Ising model on the breathing pyrochlore lattice, with J₁, J₂, J₃, J₄ and h

The infinite breathing pyrochlore lattice has sites (0,0,0), (2,2,0), (2,0,2), (0,2,2), repeated with periods (5,5,0), (5,0,5) and (0,5,5), with metric R² = x² + y² + z². Each site has a spin σ = ±1, and H = Σ J σᵢσⱼ − Σ h σᵢ, counting each pair once, with couplings labelled by symmetry class.

class | R² | example | pairs per site
1 | 8 | (0,0,0) to (2,2,0) | 3/2
2 | 18 | (−3,−3,0) to (0,0,0) | 3/2
3 | 38 | (0,0,0) to (5,−3,2) | 6
4 | 50 | (0,0,0) to (−5,5,0) | 3

Bound the ground-state energy per site, E₀, for (J₁, J₂, J₃, J₄, h) = (3, 1, −1, 1, 7), (−5, −2, 2, 1, 11), (−6, −5, 1, 6, 23), (6, −2, −1, −1, 1), (3, 1, 1, 1, 25) and (12, 5, −1, −1, 27).

With spatial averages M = ⟨σ⟩ and C = ⟨σᵢσⱼ⟩, the energy per site is E = (3/2)J₁C₁ + (3/2)J₂C₂ + 6J₃C₃ + 3J₄C₄ − hM. An inequality that holds in every state of a small cluster can be averaged over all the cluster's symmetry images. That makes it a linear constraint on these moments in any configuration, periodic or not. Below, a, b, c, … are the values on a cluster's sites, in order, and brackets give the classes of their pairs. Each step adds a constraint that the last optimum violates, and minimizes E again. The steps were picked from a wider search, with the final certificate known.

For (3, 1, −1, 1, 7), E = −7M + (9/2)C₁ + (3/2)C₂ − 6C₃ + 3C₄. Term by term, E ≥ −22 at the moments (M, C₁, C₂, C₃, C₄) = (1, −1, −1, 1, −1).
On the pair a (0,0,0), b (2,2,0) [in class 1], L₁ = ⟨(1−a)(1−b)⟩ = 1 − 2M + C₁ ≥ 0. It was −2 at the last optimum; now linear programming gives E ≥ −15 at (0, −1, −1, 1, −1).
On the triangle a (5,2,−3), b (0,0,0), c (5,−3,2) [ab, bc in class 3; ac in 4], ⟨(a−b+c)²⟩ = 3 − 4C₃ + 2C₄ ≥ 1, as the sum is odd, so L₂ = 1 − 2C₃ + C₄ ≥ 0. It was −2; now E ≥ −9 at (0, −1, −1, 1, 1).
On (0,0,0), (2,2,0), (2,0,2) [all pairs in class 1], (a+b+c)² ≥ 1 gives L₃ = 1 + 3C₁ ≥ 0. It was −2; now E ≥ −25/3 at (1/3, −1/3, −1, 1, 1).
On (−3,−3,0), (0,0,0) [in class 2], L₄ = ⟨(1−a)(1−b)⟩ = 1 − 2M + C₂ ≥ 0. It was −2/3; now E ≥ −22/3 at (1/3, −1/3, −1/3, 1, 1).
On the regular tetrahedron a (0,0,0), b (2,2,0), c (2,0,2), d (0,2,2) [all pairs in class 1], ⟨(a+b+c+d−1)²⟩ = 5 − 8M + 12C₁ ≥ 1, so L₅ = 1 − 2M + 3C₁ ≥ 0. It was −2/3; now E ≥ −13/2 at (1/2, 0, 0, 1, 1).
The certificate is E + 13/2 = (3/4)L₁ + 3L₂ + (3/2)L₄ + (5/4)L₅, in which no term is negative. From above, a search of periodic cells suggests σ = −1 only at (5,2,−3), (0,0,0), (−3,5,2), (2,−3,5), with periods (10,0,0), (0,10,0), (0,0,10) (16-site cell). Per cell 12 of 24, 12 of 24, 24 of 96 and 24 of 48 pairs are antiparallel, and the moments are (1/2, 0, 0, 1/2, 0), so E₀ = −13/2.
Relative to the ordering energy (a uniformly random configuration’s energy minus this one’s), 13/2, the gap went 238%, 131%, 38%, 28%, 13%, 0, and dropping one constraint reopens it to 7.7% (L₁), 92% (L₂), 23% (L₄) or 13% (L₅). The simpler choice of σ = −1 only where 2x + z ≡ 1, 2, 9 mod 15 (12-site cell) has moments (1/2, 0, 0, 4/9, 2/9), so the certificate's nonzero term is L₂ = 1/3, and it lies 3·(1/3) = 1 above the lower bound.

For (−5, −2, 2, 1, 11), E = −11M − (15/2)C₁ − 3C₂ + 12C₃ + 3C₄. With L₁ to L₅, E ≥ −73/2 at (1, 1, 1, −1, −1).
On (0,0,0), (5,−3,2) [in class 3], L₆ = ⟨(1−a)(1−b)⟩ = 1 − 2M + C₃ ≥ 0. It was −2; now E ≥ −51/2 at (0, 1, 1, −1, −1).
On (−3,−3,0), (0,0,0), (2,0,2) [bc in 1; ab in 2; ac in 3], (a−b+c)² ≥ 1 gives L₇ = 1 − C₁ − C₂ + C₃ ≥ 0. It was −2; now E ≥ −39/2 at (0, 1, −1, −1, −1).
On (−5,2,−3), (0,0,0), (−3,5,2) [all pairs in class 3], (a+b+c)² ≥ 1 gives L₈ = 1 + 3C₃ ≥ 0. It was −2; now E ≥ −103/6 at (1/3, 1, −1/3, −1/3, −1).
On (0,0,0), (−5,5,0), (−5,0,5) [all pairs in class 4], (a+b+c)² ≥ 1 gives L₉ = 1 + 3C₄ ≥ 0. It was −2; now E ≥ −91/6 at (1/3, 1, −1/3, −1/3, −1/3).
On the tetrahedron a (5,0,−5), b (0,−3,−3), c (5,−5,0), d (0,0,0) [bd in 2; ab, bc in 3; ac, ad, cd in 4], ⟨(a+b+c+d−1)²⟩ = 5 − 8M + 2C₂ + 4C₃ + 6C₄ ≥ 1, so L₁₀ = 2 − 4M + C₂ + 2C₃ + 3C₄ ≥ 0. It was −4/3; now E ≥ −83/6 at (1/3, 1, −1/3, −1/3, 1/9).
On (5,−5,0), (0,0,0), (2,0,2) [bc in 1; ac in 3; ab in 4], (a−b+c)² ≥ 1 gives L₁₁ = 1 − C₁ + C₃ − C₄ ≥ 0. It was −4/9; now E ≥ −13 at (1/2, 1, 0, 0, 0).
The certificate is E + 13 = (9/4)L₆ + (37/8)L₇ + (13/8)L₁₀ + (15/8)L₁₁ + (1 − C₁). Take σ = −1 only at (0,0,0), (2,2,0), (2,0,2), (0,2,2), with periods (10,0,0), (0,10,0), (0,0,10) (16-site cell). Per cell 0 of 24, 12 of 24, 48 of 96 and 24 of 48 pairs are antiparallel, which matches the optimum, so E₀ = −13.
Relative to the ordering energy, 13, the gap went 181%, 96%, 50%, 32%, 17%, 6.4%, 0, and dropping one constraint reopens it to 6.4% (L₆), 47% (L₇), 17% (L₁₀) or 6.4% (L₁₁). For general couplings the multipliers are (3h − 3J₂ − 12J₃ − 6J₄)/4 on L₆, (12J₃ + 6J₄ − 9J₂ − h)/8 on L₇, (3J₂ + 12J₃ + 6J₄ − h)/8 on L₁₀, (9J₂ + 36J₃ − 6J₄ − 3h)/8 on L₁₁ and (h − 3J₁ − 12J₃)/2 on (1 − C₁). Varying J₃ alone, the proof holds for 19/12 ≤ J₃ ≤ 13/6.

For (−6, −5, 1, 6, 23), E = −23M − 9C₁ − (15/2)C₂ + 6C₃ + 18C₄. With L₁ to L₁₁, E ≥ −179/6 at (2/3, 1/3, 1, 1/3, −1/3).
On (0,0,0), (−5,5,0) [in class 4], L₁₂ = ⟨(1−a)(1−b)⟩ = 1 − 2M + C₄ ≥ 0. It was −2/3; now E ≥ −139/6 at (1/3, 1, 1/3, 1/3, −1/3).
On the sites of L₁₁, (a+b−c)² ≥ 1 gives L₁₃ = 1 − C₁ − C₃ + C₄ ≥ 0. It was −2/3; now E ≥ −133/6 at (1/3, 2/3, 1/3, 0, −1/3).
On the tetrahedron a (0,0,0), b (−5,5,0), c (0,2,2), d (−5,0,5) [ac in 1; bc, cd in 3; ab, ad, bd in 4], ⟨(a+b−c+d−1)²⟩ = 5 − 4M − 2C₁ − 4C₃ + 6C₄ ≥ 1, so L₁₄ = 2 − 2M − C₁ − 2C₃ + 3C₄ ≥ 0. It was −1/3; now E ≥ −653/30 at (1/3, 7/15, 7/15, −1/15, −1/3).
The certificate is E + 653/30 = (39/5)L₇ + (19/15)L₉ + (3/10)L₁₀ + (97/10)L₁₂ + (6/5)L₁₄. Take σ = −1 only at (0,−3,−13), (0,−3,−3), (−3,0,−3), (−13,−3,0), (−3,−3,0), (−10,0,0), (0,0,0), (2,2,0), (2,0,2), (0,2,2), (0,0,10), (2,2,10), (2,0,12), (0,2,12), with periods (5,10,−5), (−5,10,5), (15,0,15) (48-site cell). Per cell 18 of 72, 18 of 72, 144 of 288 and 84 of 144 pairs are antiparallel, and the moments are (5/12, 1/2, 1/2, 0, −1/6), so −653/30 ≤ E₀ ≤ −125/6. The gap, (19/15)·(1/2) + (3/10)·(1/3) + (6/5)·(1/6) = 14/15, comes from L₉ = 1/2, L₁₀ = 1/3 and L₁₄ = 1/6. The search did not close it.
Relative to the ordering energy, 125/6, the gap went 43%, 11%, 6.4%, 4.5%, and dropping one constraint widens it to 54% (L₇), 11% (L₉), 6.4% (L₁₀), 20% (L₁₂) or 6.4% (L₁₄). The simpler choice of σ = −1 only at (0,0,0), (2,2,0), (2,0,2), (0,2,2), with periods (10,0,0), (0,10,0), (0,0,10) (16-site cell) has moments (1/2, 1, 0, 0, 0), so the certificate's nonzero term is L₉ = 1, and it lies (19/15)·1 = 19/15 above the lower bound.

For (6, −2, −1, −1, 1), E = −M + 9C₁ − 3C₂ − 6C₃ − 3C₄. With L₁ to L₁₄, E ≥ −15 at (0, −1/3, 1, 1, 1).
On the sites of L₇, (b+c−a)² ≥ 1 gives L₁₅ = 1 + C₁ − C₂ − C₃ ≥ 0. It was −4/3; now E ≥ −11 at (0, −1/3, −1/3, 1, 1).
On the sites of L₁₁, (b+c−a)² ≥ 1 gives L₁₆ = 1 + C₁ − C₃ − C₄ ≥ 0. It was −4/3; now E ≥ −7 at (0, −1/3, 1, −1/3, 1).
On (−3,0,−3), (0,0,0), (−5,5,0) [ab in 2; ac in 3; bc in 4], (a−b+c)² ≥ 1 gives L₁₇ = 1 − C₂ + C₃ − C₄ ≥ 0. It was −4/3, but (0, −1/3, 5/9, 1/9, 5/9) still reaches −7.
On a (0,−3,−3), b (7,−3,0), c (0,0,0), d (2,2,0), e (2,0,2) [cd, ce, de in 1; ac in 2; ad, ae, be in 3; bd in 4; ab, bc in a further class 5, with R² = 58], ⟨(c+d+e−a−b)²⟩ = 5 + 6C₁ − 2C₂ − 6C₃ − 2C₄ ≥ 1, so L₁₈ = 2 + 3C₁ − C₂ − 3C₃ − C₄ ≥ 0. It was −4/9; now E ≥ −6 at (0, −1/3, 2/3, 0, 1/3).
The certificate is E + 6 = (1/4)L₃ + (1/2)L₅ + (3/4)L₁₇ + (9/4)L₁₈. Take σ = −1 only at (−3,0,−3), (−3,−3,0), (0,0,0), (−8,2,0), (−5,5,0), (−8,0,2), (0,2,2), (−3,5,2), (5,7,2), (0,−5,5), (2,−3,5), (−5,0,5), (−3,2,5), (0,5,5), (2,7,5), (5,2,7), with periods (10,10,0), (10,0,10), (0,10,10) (32-site cell). Per cell 32 of 48, 12 of 48, 96 of 192 and 24 of 96 pairs are antiparallel, and the moments are (0, −1/3, 1/2, 0, 1/2), so E₀ = −6.
Relative to the ordering energy, 6, the gap went 150%, 83%, 17%, 17%, 0, and dropping one constraint reopens it to 5.6% (L₃), 5.6% (L₅), 17% (L₁₇) or 17% (L₁₈). The simpler choice of σ = −1 only at (0,2,−8), (0,−3,−3), (2,5,−3), (−3,−3,0), (0,0,0), (−8,2,0), (2,0,2), (−3,5,2), with periods (5,0,5), (5,10,−5), (−5,10,5) (16-site cell) has moments (0, −1/3, 1/3, 0, 1/2), so the certificate's nonzero terms are L₁₇ = 1/6 and L₁₈ = 1/6, and it lies (3/4)·(1/6) + (9/4)·(1/6) = 1/2 above the lower bound.

For (3, 1, 1, 1, 25), E = −25M + (9/2)C₁ + (3/2)C₂ + 6C₃ + 3C₄. With L₁ to L₁₈, E ≥ −25/2 at (1/2, 0, 0, 0, 0).
On a (0,−3,−3), b (5,2,−3), c (0,0,0), d (2,2,0), e (5,−3,2), f (2,0,2) [cd, cf, df in 1; ac, bd, ef in 2; ad, af, bc, bf, ce, de in 3; ab, ae, be in 4], ⟨(a+b+c+d+e+f−3)²⟩ = 15 − 36M + 6C₁ + 6C₂ + 12C₃ + 6C₄ ≥ 1, so L₁₉ = 7 − 18M + 3C₁ + 3C₂ + 6C₃ + 3C₄ ≥ 0. It was −2; now E ≥ −35/3 at (2/3, 1/3, 1/3, 1/3, 1/3).
The certificate is E + 35/3 = (13/4)L₁ + (1/4)L₄ + (7/2)L₆ + (7/4)L₁₂ + (5/12)L₁₉. Take σ = −1 only at (2,0,−8), (0,0,0), (−8,2,0), (5,5,0), (−3,7,0), (0,−3,7), (−5,2,7), (2,5,7), with periods (10,10,0), (10,−10,0), (5,0,15) (48-site cell). Per cell 24 of 72, 24 of 72, 96 of 288 and 48 of 144 pairs are antiparallel, which matches the optimum, so E₀ = −35/3.
Relative to the ordering energy, 35/3, the gap went 7.1%, 0, and dropping one constraint reopens it to 9.3% (L₁), 2.9% (L₄), 10% (L₆), 2.9% (L₁₂) or 7.1% (L₁₉). As C₂ = 1/3 − (1/2)L₁ + (1/2)L₄ − L₆ − (1/2)L₁₂ + (1/6)L₁₉, any configuration within ε of E₀ has 1/3 − (2/7)ε ≤ C₂ ≤ 1/3 + 2ε.

For (12, 5, −1, −1, 27), E = −27M + 18C₁ + (15/2)C₂ − 6C₃ − 3C₄. With L₁ to L₁₉, E ≥ −18 at (1/2, 0, 0, 1/2, 1/2).
On a (0,−3,−3), b (7,0,−3), c (5,−5,0), d (0,0,0), e (2,2,0), f (5,−3,2), g (2,0,2), add these lines, whose means follow the arrows:
  2b − 2(d + e + g) → −4M
  2(de + dg + eg) + cf → 7C₁
  ad → C₂
  −(ac + bc + bf + df) − 2be → −6C₃
  −(af + cd) − 2bg → −4C₄
  ab − bd → 0, in class 5
Over 2⁷ states the least sum is −6, so L₂₀ = 6 − 4M + 7C₁ + C₂ − 6C₃ − 4C₄ ≥ 0. It was −1; now E ≥ −243/14 at (1/2, 0, 0, 4/7, 1/7).
On a (−5,0,−5), b (−3,2,−5), c (−3,0,−3), d (−5,2,−3), e (−3,−3,0), f (0,0,0), g (−8,2,0), k (2,2,0), l (−5,5,0), m (−3,7,0), o (−5,−3,2), p (−8,0,2), r (2,0,2), s (0,2,2), t (−3,5,2), u (−5,7,2), v (−5,0,5), w (−3,2,5), add:
  4(e + g + w) − 2(b + k + m) − 4(a + r + u) − 5(c + d + f + l + s + t) → −36M
  6(cd + fs + lt) + 4(bc + bd + fk + ks + lm + mt) + 3(ac + ad + fr + lu + rs + tu) + 2(ab + kr + mu) → 66C₁
  −2(ae + ag + cg + co + de + dp + er + es + fo + fw + gt + gu + lp + lw + rw + sv + tv + uw) − 3(bf + bl + ck + cl + cs + df + dm + dt + ft + kt + ls + ms) → −72C₃
  −2(bk + bm + ct + ds + fl + km) → −12C₄
  2(cv + dv + fp + lo + ot + ps) − 2(cw + dw + el + et + fg + gs) → 0, in a further class 6, with R² = 68
  as + at + cu + dr + fu + lr − (ak + am + br + bu + ku + mr) → 0, in a further class 7, with R² = 78
Over 2¹⁸ states the least sum is −54, so L₂₁ = 9 − 6M + 11C₁ − 12C₃ − 2C₄ ≥ 0. It was −8/7; now E ≥ −103/6 at (1/2, 0, 0, 4/9, 1/3).
On a cluster of 18 sites, optimized weights (not listed), checked on all 2¹⁸ states, give L₂₂ = 33 − 40M + 9C₁ + 39C₂ − 20C₃ − 13C₄ ≥ 0. It was −2/9; now E ≥ −2757/161 at (1/2, 0, 1/161, 143/322, 54/161).
The certificate is E + 2757/161 = (8451/1288)L₁ + (1641/644)L₅ + (33/644)L₂₀ + (201/1288)L₂₁ + (123/644)L₂₂. Take σ = −1 only where 2x + z ≡ 1, 2, 9 mod 15 (12-site cell). Per cell 9 of 18, 9 of 18, 20 of 72 and 14 of 36 pairs are antiparallel, and the moments are (1/2, 0, 0, 4/9, 2/9), so −2757/161 ≤ E₀ ≤ −101/6. The gap, (33/644)·(4/9) + (201/1288)·(2/9) + (123/644)·(11/9) = 281/966, comes from L₂₀ = 4/9, L₂₁ = 2/9 and L₂₂ = 11/9. The search did not close it.
Relative to the ordering energy, 101/6, the gap went 6.9%, 3.1%, 2.0%, 1.7%, and dropping one constraint widens it to 4.5% (L₁), 12% (L₅), 1.9% (L₂₀), 2.8% (L₂₁) or 2.0% (L₂₂). The simpler choice of σ = −1 only where x − z ≡ 3 mod 5 (4-site cell) has moments (1/2, 0, 0, 0, 1), so the certificate's nonzero term is L₂₁ = 4, and it lies (201/1288)·4 = 201/322 above the lower bound.

The searches whose results were kept took 4 s.